Building the Kantorovich potential of seven electrons on 13 sites of a simple cubic lattice

A finite lattice model has seven electrons, at most one per site. The sites are A (0,0,0), B (2,0,0), C (0,1,0), D (1,1,0), E (2,1,0), F (0,0,1), G (1,0,1), H (2,0,1), J (0,1,1), K (1,1,1), L (2,1,1), M (1,2,1), P (2,1,2). The softened Coulomb pair energy 200/√(r² + 1) is rounded to w = 141, 115, 100, 89, 82, 76, 67, 63 at squared distances r² = 1, 2, 3, 4, 5, 6, 8, 9. The mean occupations are ρ = A 0.4, B 0.45, C 0.45, D 0.7, E 0.55, F 0.45, G 0.7, H 0.55, J 0.55, K 0.8, L 0.6, M 0.45, P 0.35. A plan is a mixture of configurations (lists of occupied sites) with these means, and V is the least mean repulsion of any plan. No quantum state with these occupations has less.

The pair energies are
   B   C   D   E   F   G   H   J   K   L   M   P
A 89 141 115  82 141 115  82 115 100  76  76  63
B     82 115 141  82 115 141  76 100 115  76  82
C        141  89 115 100  76 141 115  82 100  67
D            141 100 115 100 115 141 115 115  82
E                 76 100 115  82 115 141 100  89
F                    141  89 141 115  82  82  76
G                        141 115 141 115  89 100
H                             82 115 141  82 115
J                                141  89 115  82
K                                    141 141 115
L                                        115 141
M                                            100

Given any potential u on the sites, call a configuration's repulsion minus its sum of u its net energy. If c is the lowest of the 1716 net energies, averaging gives V ≥ c + Σ u_i ρ_i. Start from u = 0. The lowest configuration is ABCEFMP, so V ≥ c = 1949.

If every lowest configuration has at most k electrons in a set S, but ρ(S) > k, raising u on S by δ gains δ(ρ(S) − k), until a fuller configuration ties. Each step scans many sets for an S with a large gain. It lists the configurations that are lowest, then one that ties with them soonest and its present net energy.
1. S = DEKL has ρ = 2.65 but gets 1 from ABCEFMP. ADEFHMP has 2 there, at 2021, so δ = 72. Now u = (0, 0, 0, 72, 72, 0, 0, 0, 0, 72, 72, 0, 0), c = 1877, V ≥ 2067.8.
2. S = DGHKL has ρ = 3.35 but gets at most 2 from ABCEFMP, ADEFHMP. ADFHLMP has 3 there, at 2088 − 72 − 72 = 1944, so δ = 67. Now u = (0, 0, 0, 139, 72, 0, 67, 67, 0, 139, 139, 0, 0), c = 1743, V ≥ 2158.25.
3. S = CGJKM has ρ = 2.95 but gets 1 from ADEFHMP, ADFHLMP. ADEHKMP has 2 there, at 2184 − 139 − 72 − 67 − 139 = 1767, so δ = 24. Now u = (0, 0, 24, 139, 72, 0, 91, 67, 24, 163, 139, 24, 0), c = 1719, V ≥ 2205.05.
4. S = BEFGJKM has ρ = 3.95 but gets at most 3 from ADEFHMP, ADEHKMP, ADFHLMP. CEFHKMP has 4 there, at 2087 − 24 − 72 − 67 − 163 − 24 = 1737, so δ = 18. Now u = (0, 18, 24, 139, 90, 18, 109, 67, 42, 181, 139, 42, 0), c = 1665, V ≥ 2222.15.
5. S = BFGJK has ρ = 2.95 but gets at most 2 from ADEFHMP, ADEHKMP, CEFHKMP. BCDFKLP has 3 there, at 2204 − 18 − 24 − 139 − 18 − 181 − 139 = 1685, so δ = 20. Now u = (0, 38, 24, 139, 90, 38, 129, 67, 62, 201, 139, 42, 0), c = 1625, V ≥ 2241.15.
6. S = CDGHJKL has ρ = 4.35 but gets at most 4 from BCDFKLP, BCEFKMP, BDFGKLM, CEFHKMP. DEFHJKL has 5 there, at 2377 − 139 − 90 − 38 − 67 − 62 − 201 − 139 = 1641, so δ = 16. Now u = (0, 38, 40, 155, 90, 38, 145, 83, 78, 217, 155, 42, 0), c = 1561, V ≥ 2246.75.
7. S = ABCFGHJK has ρ = 4.35 but gets 4 from BCDFKLP, BDFGKLM, DEFHJKL. BCFGKLM has 5 there, at 2244 − 38 − 40 − 38 − 145 − 217 − 155 − 42 = 1569, so δ = 8. Now u = (8, 46, 48, 155, 90, 46, 153, 91, 86, 225, 155, 42, 0), c = 1529, V ≥ 2249.55.
8. S = ACDEGMP has ρ = 3.6 but gets at most 3 from BCDFKLP, BCFGKLM, BDFGKLM, CEGHJKL, DEFHJKL. ADEHJKP has 4 there, at 2187 − 8 − 155 − 90 − 91 − 86 − 225 = 1532, so δ = 3. Now u = (11, 46, 51, 158, 93, 46, 156, 91, 86, 225, 155, 45, 3), c = 1520, V ≥ 2251.35.
9. S = ABEFGH has ρ = 3.1 but gets at most 3 from ADEHJKP, BCDFKLP, BCFGKLM, BDFGKLM, CDEFHKP, CEGHJKL. AEGHJKL has 4 there, at 2344 − 11 − 93 − 156 − 91 − 86 − 225 − 155 = 1527, so δ = 7. Now u = (18, 53, 51, 158, 100, 53, 163, 98, 86, 225, 155, 45, 3), c = 1499, V ≥ 2252.05.
10. S = BCDEGJMP has ρ = 4.2 but gets at most 4 from ADEHJKP, AEGHJKL, BCFGKLM, BDFGKLM, CDEFHKP, CEGHJKL. ABDGJLM has 5 there, at 2181 − 18 − 53 − 158 − 163 − 86 − 155 − 45 = 1503, so δ = 4. Now u = (18, 57, 55, 162, 104, 53, 167, 98, 90, 225, 155, 49, 7), c = 1483, V ≥ 2252.85.
11. S = ABEFGH has ρ = 3.1 but gets 3 from ABDGJLM, ADEHJKP, BCEGJKL, BCEGJKP, BCFGKLM, BDFGKLM, CDEFHKP, CEGHJKL. CEFGHKM has 4 there, at 2237 − 55 − 104 − 53 − 167 − 98 − 225 − 49 = 1486, so δ = 3. Now u = (21, 60, 55, 162, 107, 56, 170, 101, 90, 225, 155, 49, 7), c = 1474, V ≥ 2253.15.
12. S = ACDGK has ρ = 3.05 but gets 3 from ABDGJLM, ADEHJKP, BCEGJKL, BCEGJKP, BCFGKLM, BDFGKLM, CDEFHKP, CEFGHKM, CEGHJKL. ABDGJKL has 4 there, at 2359 − 21 − 60 − 162 − 170 − 90 − 225 − 155 = 1476, so δ = 2. Now u = (23, 60, 57, 164, 107, 56, 172, 101, 90, 227, 155, 49, 7), c = 1468, V ≥ 2253.25.
13. S = AEFGLP has ρ = 3.05 but gets 3 from ABDGJKL, ABDGJLM, ADEHJKP, BCEGJKL, BCEGJKP, BCFGKLM, BDFGKLM, CDEFHKP, CEFGHKM, CEGHJKL. ADEGJLP has 5 there, at 2188 − 23 − 164 − 107 − 172 − 90 − 155 − 7 = 1470, so δ = 2/2 = 1. Now u = (24, 60, 57, 164, 108, 57, 173, 101, 90, 227, 156, 49, 8), c = 1465, V ≥ 2253.3.

No set is short now, yet the lowest configurations still can't be mixed into ρ. Maximizing over all potentials at once, a linear program, gives u = (24, 60, 57, 164, 107, 55, 174, 102, 88, 227, 156, 49, 9), c = 1466 and V ≥ 2253.35. Its lowest configurations do yield a plan, which attains that bound:
probability | configuration | repulsion | sum of u
0.2 | CDEFHKP | 2187 | 721
0.15 | ABDGJLM | 2181 | 715
0.15 | BDFGKLM | 2351 | 885
0.1 | ADEHJKP | 2187 | 721
0.1 | CEGHJKL | 2377 | 911
0.05 | ABDGJKL | 2359 | 893
0.05 | ADGHJLM | 2223 | 757
0.05 | AEGHJKL | 2344 | 878
0.05 | BCEGJKP | 2188 | 722
0.05 | BCFGKLM | 2244 | 778
0.05 | CEFGHKM | 2237 | 771
Hence V = 0.2·2187 + 0.15·2181 + 0.15·2351 + 0.1·2187 + 0.1·2377 + 0.05·2359 + 0.05·2223 + 0.05·2344 + 0.05·2188 + 0.05·2244 + 0.05·2237 = 2253.35, which is 234.14 below the mean field, Σ_{i<j} w_ij ρ_i ρ_j ≈ 2487.49. Relative to that 234.14, the gap was 130% initially, 21% after step 3, 1.6% after step 7, 0.21% after step 10 and 0.021% after step 13.

An error in the potential leaves the bound valid, at this price:
change | a lowest configuration | change in c | change in Σ u_i ρ_i | loss
u_K + 5 | ABDGJKL | −5 | 4 | 1
u_K − 5 | ABDGJLM | 0 | −4 | 4
u_L + 5 | ABDGJKL | −5 | 3 | 2
u_L − 5 | ADEHJKP | 0 | −3 | 3
u_J + 5 | ABDGJKL | −5 | 2.75 | 2.25
u_J − 5 | ABDGKLM | 0 | −2.75 | 2.75
u_F + 5 | BCFGKLM | −5 | 2.25 | 2.75
u_F − 5 | ABDGJKL | 0 | −2.25 | 2.25